Sturmian bounds for H₇⁶⁺ as a piece of the square lattice

Nuclei 1–7, each of charge 1, are fixed in the xy plane at (0,0), (0,2), (1,0), (1,1), (1,2), (2,1) and (3,1), in units of 0.8. An electron in ℝ³, at distances r₁, …, r₇ from them, has H = −½Δ − 1/r₁ − … − 1/r₇ in atomic units. We enclose its ground energy E.

Bounds are rounded outwards (lower ones down, upper ones up), and the ratios Mv/v up for E's lower bound and down for its upper one. Gaps and percentages of −E come from the printed bounds.

The point group C₂v makes the sites within {1,2} and {3,5} equivalent. The table gives the distances Rᵢⱼ, the potential of the other charges Zⱼ, and ⟨H⟩ (rounded up) in each nucleus's own 1s orbital. Distances, overlaps and matrices are shown rounded, but used unrounded.
site | to 1 | to 2 | to 3 | to 4 | to 5 | to 6 | to 7 | Σ Zⱼ/Rᵢⱼ | 1s energy
1 | 0 | 1.6 | 0.8 | 1.13 | 1.79 | 1.79 | 2.53 | 4.27 | −3.95
3 | 0.8 | 1.79 | 0 | 0.8 | 1.6 | 1.13 | 1.79 | 5.13 | −4.36
4 | 1.13 | 1.13 | 0.8 | 0 | 0.8 | 0.8 | 1.6 | 6.14 | −4.82
6 | 1.79 | 1.79 | 1.13 | 0.8 | 1.13 | 0 | 0.8 | 5.39 | −4.49
7 | 2.53 | 2.53 | 1.79 | 1.6 | 1.79 | 0.8 | 0 | 3.78 | −3.65
Site 4 gives E ≤ −4.82, and merging all 7 units of charge gives E ≥ −24.5.

In the inner product of −½Δ + k²/2, k/rᵢ = Σₙ Pᵢₙ/n, where Pᵢₙ projects on the n² Sturmians of shell n about site i (hydrogen orbitals, all with exponent k). So H ≥ −k²/2 exactly when K = Σ ZᵢPᵢₙ/n is at most k (Birman–Schwinger). Past shell N, replacing 1/n by 1/(N+1) raises K and gives a lower bound on E, while replacing it by 0 gives an upper bound. As Σₙ Pᵢₙ = 1, either leaves a finite matrix.

For N = 1, K ≤ 3.5 + ½Σ ZᵢPᵢ₁, and that sum's nonzero eigenvalues are those of Mᵢⱼ = S(Rᵢⱼ)Zⱼ, with the overlap S(R) = (1+kR)e^(−kR). For a positive v, the top one lies between the least and greatest (Mv)ᵢ/vᵢ (Collatz–Wielandt). At k = 4.25, S(0.8) = 0.147, S(1.13) = 0.047, S(1.6) = 0.0087, S(1.79) = 0.0043 and the rest are under 0.0005. Here are M, with its columns summed over equivalent sites, and a v:
M | 1,2 | 3,5 | 4 | 6 | 7 | v | Mv/v
1 | 1.009 | 0.151 | 0.047 | 0.004 | <0.001 | 1 | 1.415
3 | 0.151 | 1.009 | 0.147 | 0.047 | 0.004 | 2 | 1.281
4 | 0.095 | 0.294 | 1 | 0.147 | 0.009 | 2 | 1.493
6 | 0.009 | 0.095 | 0.147 | 1 | 0.147 | 2 | 1.320
7 | 0.001 | 0.009 | 0.009 | 0.147 | 1 | 1 | 1.329
So K ≤ 3.5 + 1.493/2 ≤ 4.25, and E ≥ −9.03125.
For the upper bound, K ≥ Σ ZᵢPᵢ₁. At k = 2.35, S(0.8) = 0.439, S(1.13) = 0.256, S(1.6) = 0.111, S(1.79) = 0.078 and S(2.53) = 0.018. Here are M, with its columns summed over equivalent sites, and a v:
M | 1,2 | 3,5 | 4 | 6 | 7 | v | Mv/v
1 | 1.111 | 0.517 | 0.256 | 0.078 | 0.018 | 9 | 2.382
3 | 0.517 | 1.111 | 0.439 | 0.256 | 0.078 | 12 | 2.407
4 | 0.512 | 0.879 | 1 | 0.439 | 0.111 | 16 | 2.353
6 | 0.155 | 0.512 | 0.439 | 1 | 0.439 | 13 | 2.358
7 | 0.036 | 0.155 | 0.111 | 0.439 | 1 | 7 | 2.382
So K reaches 2.353 ≥ 2.35, and E ≤ −2.76125.

More shells, with k tuned, give these bounds in interval arithmetic. Only functions invariant under C₂v are needed, as the ground state is positive.
N | functions | tail 7/(N+1) | lower | upper | gap/(−E) | time
1 | 5 | 7/2 | −8.78 | −2.79 | 100% | 40 ms
2 | 17 | 7/3 | −6.48 | −4.34 | 36% | 20 ms
3 | 41 | 7/4 | −6.10 | −5.37 | 12% | 20 ms
4 | 79 | 7/5 | −6.02 | −5.81 | 3.5% | 20 ms
6 | 214 | 1 | −5.994 | −5.962 | 0.53% | 50 ms
8 | 450 | 7/9 | −5.989 | −5.976 | 0.22% | 0.2 s
12 | 1337 | 7/13 | −5.9860 | −5.9819 | 0.069% | 2.2 s
13 | 1666 | 1/2 | −5.9857 | −5.9824 | 0.055% | 3.3 s
From N = 8 to 13 the gap falls like N^−2.8. The upper bound passes site 4's −4.82 by N = 3. An uncertified Ritz calculation in 337 Gaussians gives −5.9842.

A cut only misprices the weight beyond it. Here, uncertified, are the N = 13 trial state's weights ⟨Pᵢₙ⟩ in percent, the Gaussians' ⟨1/rᵢ⟩ = −∂E/∂Zᵢ, and the same derivative of the N = 2 lower bound.
site | n=1 | 2 | 3 | 4 | 5 | 6 | n>6 | ⟨1/rᵢ⟩ | at N=2
1 | 7.2 | 23.8 | 36.5 | 23.1 | 5.9 | 1.6 | 1.9 | 0.857 | 1.10
3 | 21.2 | 38.5 | 29.4 | 8.1 | 1.3 | 0.6 | 0.9 | 1.17 | 1.40
4 | 55.0 | 36.9 | 6.5 | 0.8 | 0.3 | 0.2 | 0.3 | 1.68 | 1.91
6 | 25.8 | 39.5 | 27.4 | 5.2 | 1.0 | 0.4 | 0.7 | 1.25 | 1.45
7 | 2.6 | 12.4 | 29.3 | 32.4 | 15.9 | 3.8 | 3.6 | 0.685 | 0.964
So ⟨−½Δ⟩ ≈ −5.984 + 2×0.857 + 2×1.17 + 1.68 + 1.25 + 0.685 ≈ 1.7. Cutting only some sites from 8 shells to 2 drops the lower bound from −5.989 to −6.168 for {1,2} (3.0% of −E), −6.143 for {7} (2.6%), −6.048 for {3,5} (0.99%), −6.009 for {6} (0.33%) and −5.995 for {4} (0.10%).

Taking one nucleus away, with the others fixed, releases its repulsion less the rise in E:
removed | N | new E | repulsion lost | net energy released
1 | 9 | [−5.2051, −5.1977] | [4.2722, 4.2723] | [3.484, 3.495]
3 | 9 | [−4.9682, −4.9601] | [5.1269, 5.1270] | [4.101, 4.113]
4 | 11 | [−4.5072, −4.5025] | [6.1427, 6.1428] | [4.6595, 4.6676]
6 | 11 | [−4.9017, −4.8969] | [5.3858, 5.3859] | [4.2970, 4.3052]
7 | 11 | [−5.3419, −5.3379] | [3.7836, 3.7837] | [3.1358, 3.1432]
Losing nucleus 4 provably releases most among these.